Bose–Hubbard model on the square bilayer at filling 1/4

Each site of the infinite square bilayer (one layer directly above the other) holds any number of bosons, n = b†b. A site has 4 in-plane bonds and 1 interlayer bond.
H = −Σ_in-plane K_ij − 2 Σ_interlayer K_ij + Σ u_i, with K_ij = b_i†b_j + h.c. and u = 30n(n − 1).
Bound e, the lowest energy per site at mean density ⟨n⟩ = 1/4.

Bounds and percentage ranges are rounded outwards (lower ends down, upper ends up). Gaps and other percentages come from the printed numbers.

Anderson's bound writes H as a sum of overlapping cluster Hamiltonians h, each at least its lowest level. A chemical potential handles the density: replacing u by v = u + 6n shifts e by 1.5. Each h conserves N = Σ n, so small N can be diagonalized (levels at or near the minimum are rounded down, to certified floors). For the tail of large N, h is bounded by a sum of one-site floors, since ±K_ij ≤ n_i + n_j.
An in-plane bond has h = −K₁₂ + (1/6)(v₁ + v₂). On |1, 1⟩, |2, 0⟩ (symmetrized) it is [2, −2; −2, 12]. For N = 0…2 the lowest levels are 0, −0.0001, 1.615. For whole n the floor is 5n² − 5n ≥ 0 on each end, so h ≥ 0 for all N.
An interlayer bond has 2 times the h of an in-plane bond.
So e ≥ −1.5 + 2 × (−0.0001) + 1/2 × (−0.0002) ≥ −1.501.

For the star of bonds around a site, let h be 0.5u + 2.24n at the centre, plus the mean of 0.37u + 1.12n − 2K over its 4 in-plane neighbours, plus 0.13u + 0.7n − K for its interlayer neighbour. For N = 0…6 the lowest levels are 0, −0.3388, −0.3385, −0.146, 0.23, 0.874, 3.149. For whole n the floor is 15n² − 15.76n ≥ 5n − 5.76 on the centre, 2.775n² − 2.995n ≥ 5n − 5.22 on each of 4 tips and 3.9n² − 4.2n ≥ 5n − 5.3 on one tip, so h ≥ 5N − 31.94, which is at least 3.06 from N = 7 on. The stars add up to H with u replaced by u + 4.06n, so e ≥ −1.015 − 0.3388 ≥ −1.354.

Trial states bound e from above. The best Gutzwiller product of one-site states that was found has probabilities P(0), P(1), … ≈ 0.751, 0.248, 0.001, <0.001, … with |⟨b⟩| = 0.45. From its unrounded amplitudes, on-site energy 0.0472 and hopping −1.224 give e ≤ −1.176. Products of clusters of 2 sites, holding all the interlayer bonds, give −1.200. Those of 4 sites, holding 1/4 of the in-plane bonds and all the interlayer bonds, give −1.207.

In the table, a cluster's bonds first have equal weights within a class, each with its share of its ends. Then each u, n and bond gets its own weight. The chemical potential is optimized for every entry. Sectors up to the listed N are certified one by one, on symmetric states, which hold the lowest level by Perron–Frobenius. A double star is a bond and every bond that touches it. 'With all neighbours' adds every adjacent site, and all bonds among them. Gaps from the reweighted bounds to −1.207 are relative to T = 1.25, the size of the hopping energy in the cluster product.
clusters | sites | N ≤ | states in the largest sector | e ≥ (equal) | e ≥ (reweighted) | gap | seconds
bonds | 2, 2 | 24 | 13 | −1.501 | −1.501 | 24% | 0.2
4-rings | 4, 4 | 5 | 14 | −1.501 | −1.501 | 24% | 0.07
stars | 6 | 7 | 109 | −1.366 | −1.354 | 12% | 0.2
double stars | 10, 10 | 10 | 5566 | −1.336 | −1.306 | 7.9% | 2
bonds with all neighbours | 10, 10 | 10 | 25052 | −1.322 | −1.299 | 7.4% | 5

Once averaged over the lattice's symmetries, a state has the same ⟨n⟩, ⟨u⟩ and ⟨K⟩ throughout each class, and reweighting exploits that. The optimum of the equally weighted bonds with all neighbours has these uncertified averages (leaving out a cluster whose bonds' best weights are nearly 0, where any missing share lies):
part | averages | its best share of the class's u or K
α: 2 sites of degree 5 | ⟨n⟩ = 0.25, ⟨u⟩ = 0.038 | 0.54
β: 8 sites of degree 2 | ⟨n⟩ = 0.31, ⟨u⟩ = 0.027 | 0.45
1 interlayer bond α–α | ⟨K⟩ = 0.43 | 0.64
8 in-plane bonds α–β | ⟨K⟩ = 0.46 | 0.99
4 interlayer bonds β–β | ⟨K⟩ = 0.59 | 0.35
After reweighting, ⟨u⟩ = 0.030 on sites, ⟨K⟩ = 0.45 on interlayer bonds and ⟨K⟩ = 0.44 on in-plane bonds. Leaving the weights of n, of u or of the bonds unoptimized gives −1.314, −1.305 or −1.317. With all weights free, also making equivalent sites agree on every P(n) up to n = 4 adds nothing visible. Thus −1.299 ≤ e ≤ −1.207, and the Gutzwiller bound is too high by 2.4% to 9.9% of T.

With the hopping scaled by s, using reweighted double stars:
s | e ≥ | Gutzwiller e ≤ | its largest |⟨b⟩|
1/4 | −0.322 | −0.284 | 0.44
1/2 | −0.646 | −0.576 | 0.44
3/4 | −0.974 | −0.873 | 0.45
5/4 | −1.641 | −1.485 | 0.46
3/2 | −1.979 | −1.798 | 0.46
2 | −2.661 | −2.438 | 0.46
As e is concave in s, the true hopping energy at s = 1 is at least (−2.661 + 1.207)/1 = −1.454 and at most (−1.207 + 0.322)/0.75 = −1.18.